A one-dimensional cluster A₂BC with contact forces

The real line holds two bosons A of mass 1, one particle B of mass 1 and one particle C of mass 2. H = Σpᵢ²/2mᵢ + Σgᵢⱼδ(xᵢ − xⱼ) over six pairs (ħ = 1), where g(AA) = 2, g(AB) = −1, g(AC) = −1 and g(BC) = −2. Is A₂BC stable, and where is the bottom E of its spectrum?

Decimal bounds, including those on the margin of stability, are rounded outwards (lower ones down, upper ones up). Percentages come from the printed bounds.

A pair of reduced mass μ has the cusp exp(−κ|x|), with κ = −μg: κ(AA) = −2 × 1/2 = −1, κ(AB) = 1 × 1/2 = 1/2, κ(AC) = 1 × 2/3 = 2/3 and κ(BC) = 2 × 2/3 = 4/3. So AB is bound at −½ × 1/2 × 1 = −1/4, AC is bound at −½ × 2/3 × 1 = −1/3 and BC is bound at −½ × 4/3 × 2 = −4/3.

Hall–Post: the internal kinetic energy is the sum of the pairs' relative ones with weights (mᵢ + mⱼ)/5, and each weight divides that pair's energy. Dropping the AA repulsion leaves E ≥ −2 × (1/4)/(2/5) − 2 × (1/3)/(3/5) − (4/3)/(3/5) = −55/12 ≥ −4.5834.

Barta: E is at least the least Hψ/ψ of any positive ψ. The product ψ of the six cusps cancels every δ, and decays in each gap at the rate a = Σκ of the pairs spanning it. With vᵢ = −∂ᵢ ln ψ/mᵢ, the six orderings up to reflection have
ordering | a | v | Hψ/ψ = −Σ½mv² | probability
AABC | 1/6, 7/3, 8/3 | −1/6, −13/6, −1/3, 4/3 | −1/72 − 169/72 − 1/18 − 16/9 = −151/36 | 21/640
AACB | 1/6, 7/3, 7/3 | −1/6, −13/6, 0, 7/3 | −1/72 − 169/72 − 49/18 = −61/12 | 3/80
ABAC | 1/6, 3/2, 8/3 | −1/6, −4/3, −7/6, 4/3 | −1/72 − 8/9 − 49/72 − 16/9 = −121/36 | 49/960
ABCA | 1/6, 3/2, 1/6 | −1/6, −4/3, 2/3, 1/6 | −1/72 − 8/9 − 4/9 − 1/72 = −49/36 | 49/60
ACAB | 1/6, 3/2, 7/3 | −1/6, −2/3, −5/6, 7/3 | −1/72 − 4/9 − 25/72 − 49/18 = −127/36 | 7/120
BAAC | 7/3, 3/2, 8/3 | −7/3, 5/6, −7/6, 4/3 | −49/18 − 25/72 − 49/72 − 16/9 = −199/36 | 7/1920
The least value, in BAAC, proves E ≥ −199/36 ≥ −5.5278. The probabilities go as 1/Πa, and averaging gives E ≤ −10583/5760 ≤ −1.8373.

The v need not be a gradient. Squaring ∂ᵢ + mᵢvᵢ proves E ≥ −max Σ½mv² whenever the separation speeds of two neighbours, before and after their exchange, add up to at least −2g: −4 for AA, 2 for AB, 2 for AC and 4 for BC. The optimum rounds to this, with v reversed and negated in mirror images.
ordering | v | Σ½mv²
AABC | 0, −1.59, −0.75, 1.17 | 2.9142
AACB | −0.01, −1.49, −0.2, 1.88 | 2.9173
ABAC | −0.88, −1.37, −0.21, 1.24 | 2.8853
ABCA | −1.28, −1.32, 0.68, 1.23 | 2.90925
ACAB | −0.77, −0.67, 0.04, 2.08 | 2.90935
BAAC | −1.55, 0.94, −1.06, 0.84 | 2.91045
In ABCA, for instance, AB has −0.04 + 2.04 = 2 with BACA, BC has 2 + 2 = 4 with ACBA and CA has 0.55 + 1.45 = 2 with ABAC. Hence E ≥ −2.9173.

For an upper bound, let the rate in a gap depend freely on the two groups that it separates: a = 0.74 for A–ABC, 2.1 for B–A₂C, 2.6 for C–A₂B, 2.2 for A₂–BC and 2 for AB–AC.
ordering | probability | v | Σ½mv² | contacts Σga
AABC | 0.1117 | −0.74, −1.46, −0.4, 1.3 | 3.110 | 1.48 − 2.2 − 5.2 = −5.92
AACB | 0.1383 | −0.74, −1.46, 0.05, 2.1 | 3.547 | 1.48 − 2.2 − 4.2 = −4.92
ABAC | 0.1229 | −0.74, −1.26, −0.6, 1.3 | 2.938 | −0.74 − 2 − 2.6 = −5.34
ABCA | 0.4317 | −0.74, −1.26, 0.63, 0.74 | 1.738 | −0.74 − 4 − 0.74 = −5.48
ACAB | 0.1521 | −0.74, −0.63, −0.1, 2.1 | 2.881 | −0.74 − 2 − 2.1 = −4.84
BAAC | 0.0433 | −2.1, 0.1, −0.6, 1.3 | 4.080 | −2.1 + 4 − 2.6 = −0.7
The unrounded entries give E ≤ −2.5660, and sums of 3, 8 and 24 such functions, with identical particles told apart and then symmetrized, give −2.6221, −2.6557 and −2.6639 (0.82 s).

Against E ≤ −2.6639, relative gaps are 72% for Hall–Post, 108% for Barta and 9.2% for the unrounded v, whose bound is −2.9090 (10 ms). Dropping the AA repulsion lowers that to −3.460. Uncertified, the optimum's multipliers (and the trial state) give probability 0.251 (0.359) to ABCA, 0.221 (0.169) to AACB and 0.155 (0.158) to ACAB, the trial state's three likeliest orderings, while ⟨δ⟩ is 0.04 (0.21) for AA, 0.71 (0.67) for AB, 0.76 (0.74) for AC and 1.48 (1.47) for BC.

The same bound on the fragments gives thresholds of at least −2.3705 for A + ABC, −4/3 for A₂ + BC, −7/12 for AB + AC, at least −0.5359 for B + A₂C and at least −0.4445 for C + A₂B. So A₂BC is stable, by at least 0.2934, or about 11% of |E|.